Casimir bounds for a Heisenberg magnet on an open ladder of four rungs

Site i has spin sᵢ and spin vector Sᵢ (ħ = 1). Enclose the lowest eigenvalue E₀ of
  (a) H = S₁·S₂ + S₁·S₃ + S₂·S₄ + 2S₃·S₄ + 2S₃·S₅ + 2S₄·S₆ + S₅·S₆ + 2S₅·S₇ + 2S₆·S₈ + S₇·S₈, with all spins 3/2
  (b) H = 2S₁·S₂ + S₁·S₃ + S₂·S₄ + 2S₃·S₄ + 2S₃·S₅ + 2S₄·S₆ + 2S₅·S₆ + S₅·S₇ + S₆·S₈ + 2S₇·S₈, with all spins 1
  (c) H = S₁·S₂ + S₁·S₃ + S₂·S₄ + S₃·S₄ + S₃·S₅ + S₄·S₆ + S₅·S₆ + S₅·S₇ + S₆·S₈ + S₇·S₈, with all spins 1
  (d) H = 4S₁·S₂ + 4S₁·S₃ + 4S₂·S₄ + 3S₃·S₄ + 4S₃·S₅ + 4S₄·S₆ + 3S₅·S₆ + 4S₅·S₇ + 4S₆·S₈ + 4S₇·S₈, with all spins 3/2

(a) Giving each term its own lowest eigenvalue, E₀ ≥ −225/4. Larger blocks can do better, and the addition of angular momenta solves some of them.

If the spins of two groups of sites add up to p ≥ q, the scalar product of their spin vectors is at least −q(p + 1). Allowing stars (a site with some of its neighbours), write H as the sum of the left sides in
  S₁·S₂ ≥ −(3/2)·(5/2) = −15/4
  S₅·S₇ ≥ −15/4
  S₃·(S₁ + S₄ + S₅) ≥ −(3/2)·(11/2) = −33/4
  S₄·(S₂ + S₃ + S₆) ≥ −33/4
  S₅·(S₃ + S₆ + S₇) ≥ −33/4
  S₆·(S₄ + S₈) ≥ −(3/2)·4 = −6
  S₈·(S₆ + S₇) ≥ −6
The shared terms add up: 1 + 1 = 2 for S₅·S₇, S₃·S₄, S₃·S₅, S₄·S₆, S₆·S₈. So E₀ ≥ −177/4 = −44.25. Allowing bipartite blocks (two groups with every bond between them) gains nothing.

For an upper bound, take the state with
  S₂ + S₃ + S₆ (spin 9/2) and S₄ coupled to spin 3 up, with scalar product −33/4 and ⟨S₂ᶻ⟩ = ⟨S₃ᶻ⟩ = ⟨S₆ᶻ⟩ = 11/8, ⟨S₄ᶻ⟩ = −9/8
  S₇ and S₅ + S₈ (spin 3) coupled to spin 3/2 down, with scalar product −6 and ⟨S₅ᶻ⟩ = ⟨S₈ᶻ⟩ = −6/5, ⟨S₇ᶻ⟩ = 9/10
  S₁ᶻ = −3/2
In a group of sites at its largest spin p, Sᵢ acts as sᵢ/p times the group's spin, and an inner bond gives sᵢsⱼ. The moments follow from a rule: if spins p and q are coupled to total spin S with Sᶻ = S, the first has the mean z component [S(S+1) + p(p+1) − q(q+1)]/(2S + 2). A bond between separate factors of the state gives ⟨Sᵢᶻ⟩⟨Sⱼᶻ⟩. This gives ⟨H⟩ = (−3/2)·(11/8) + (−3/2)·(11/8) − 11/4 + 2·(−11/4) + 2·(11/8)·(−6/5) + 2·(−11/4) + (−6/5)·(11/8) + 2·(−3) + 2·(11/8)·(−6/5) − 3 = −281/8 = −35.125.

Hence −44.25 ≤ E₀ ≤ −35.125, a gap of 26% of the trial energy's depth below the spectrum's mean (at 0).

(b) Term by term, E₀ ≥ −32.

Allowing stars, write H as the sum of the left sides in
  2S₁·S₂ ≥ −2·1·2 = −4
  2S₇·S₈ ≥ −4
  S₃·(S₁ + S₄ + S₅) ≥ −1·4 = −4
  S₄·(S₂ + S₃ + S₆) ≥ −4
  S₅·(S₃ + S₆ + S₇) ≥ −4
  S₆·(S₄ + S₅ + S₈) ≥ −4
Here 1 + 1 = 2 for S₃·S₄, S₃·S₅, S₄·S₆, S₅·S₆. So E₀ ≥ −24. Allowing bipartite blocks gains nothing.

For an upper bound, take the state with
  S₃ + S₆ (spin 2) and S₄ + S₅ (spin 2) coupled to spin 0, with scalar product −6
  the singlets S₁·S₂ = S₇·S₈ = −2
This gives ⟨H⟩ = 2·(−2) + 2·(−3/2) + 2·(−3/2) + 2·(−3/2) + 2·(−3/2) + 2·(−2) = −20.

Hence −24 ≤ E₀ ≤ −20, a gap of 20% of the trial energy's depth below the spectrum's mean (at 0). Numerically (uncertified) E₀ ≈ −22.1376, so the upper bound has 53% of the slack.

(c) Term by term, E₀ ≥ −20.

Allowing stars, write H as the sum of the left sides in
  S₁·(S₂ + S₃) ≥ −1·3 = −3
  S₄·(S₂ + S₃ + S₆) ≥ −4
  S₅·(S₃ + S₆ + S₇) ≥ −4
  S₈·(S₆ + S₇) ≥ −3
So E₀ ≥ −14. Allowing bipartite blocks gains nothing.

For an upper bound, take the state with
  S₁ + S₄ (spin 2) and S₂ + S₃ (spin 2) coupled to spin 0, with scalar product −6
  S₆ + S₇ (spin 2) and S₅ + S₈ (spin 2) coupled to spin 0, with scalar product −6
This gives ⟨H⟩ = −3/2 − 3/2 − 3/2 − 3/2 − 3/2 − 3/2 − 3/2 − 3/2 = −12.

Hence −14 ≤ E₀ ≤ −12, a gap of 17% of the trial energy's depth below the spectrum's mean (at 0). Numerically E₀ ≈ −13.4584, so the upper bound has 73% of the slack.

(d) Term by term, E₀ ≥ −285/2.

Allowing stars, write H as the sum of the left sides in
  4S₁·(S₂ + S₃) ≥ −4·(3/2)·4 = −24
  S₄·(S₂ + S₆) ≥ −(3/2)·4 = −6
  3S₄·(S₂ + S₃ + S₆) ≥ −3·(3/2)·(11/2) = −99/4
  S₅·(S₃ + S₇) ≥ −6
  3S₅·(S₃ + S₆ + S₇) ≥ −99/4
  4S₈·(S₆ + S₇) ≥ −24
Here 1 + 3 = 4 for S₂·S₄, S₄·S₆, S₃·S₅, S₅·S₇. So E₀ ≥ −219/2 = −109.5. Allowing bipartite blocks gains nothing.

For an upper bound, take the state with
  S₁ + S₄ (spin 3) and S₂ + S₃ + S₆ (spin 9/2) coupled to spin 3/2 down, with scalar product −33/2 and ⟨S₁ᶻ⟩ = ⟨S₄ᶻ⟩ = 9/10, ⟨S₂ᶻ⟩ = ⟨S₃ᶻ⟩ = ⟨S₆ᶻ⟩ = −11/10
  S₅ + S₈ (spin 3) and S₇ coupled to spin 3/2 up, with scalar product −6 and ⟨S₅ᶻ⟩ = ⟨S₈ᶻ⟩ = 6/5, ⟨S₇ᶻ⟩ = −9/10
This gives ⟨H⟩ = 4·(−11/4) + 4·(−11/4) + 4·(−11/4) + 3·(−11/4) + 4·(−11/10)·(6/5) + 4·(−11/4) + 3·(6/5)·(−11/10) + 4·(−3) + 4·(−11/10)·(6/5) + 4·(−3) = −90.77.

Hence −109.5 ≤ E₀ ≤ −90.77, a gap of 21% of the trial energy's depth below the spectrum's mean (at 0).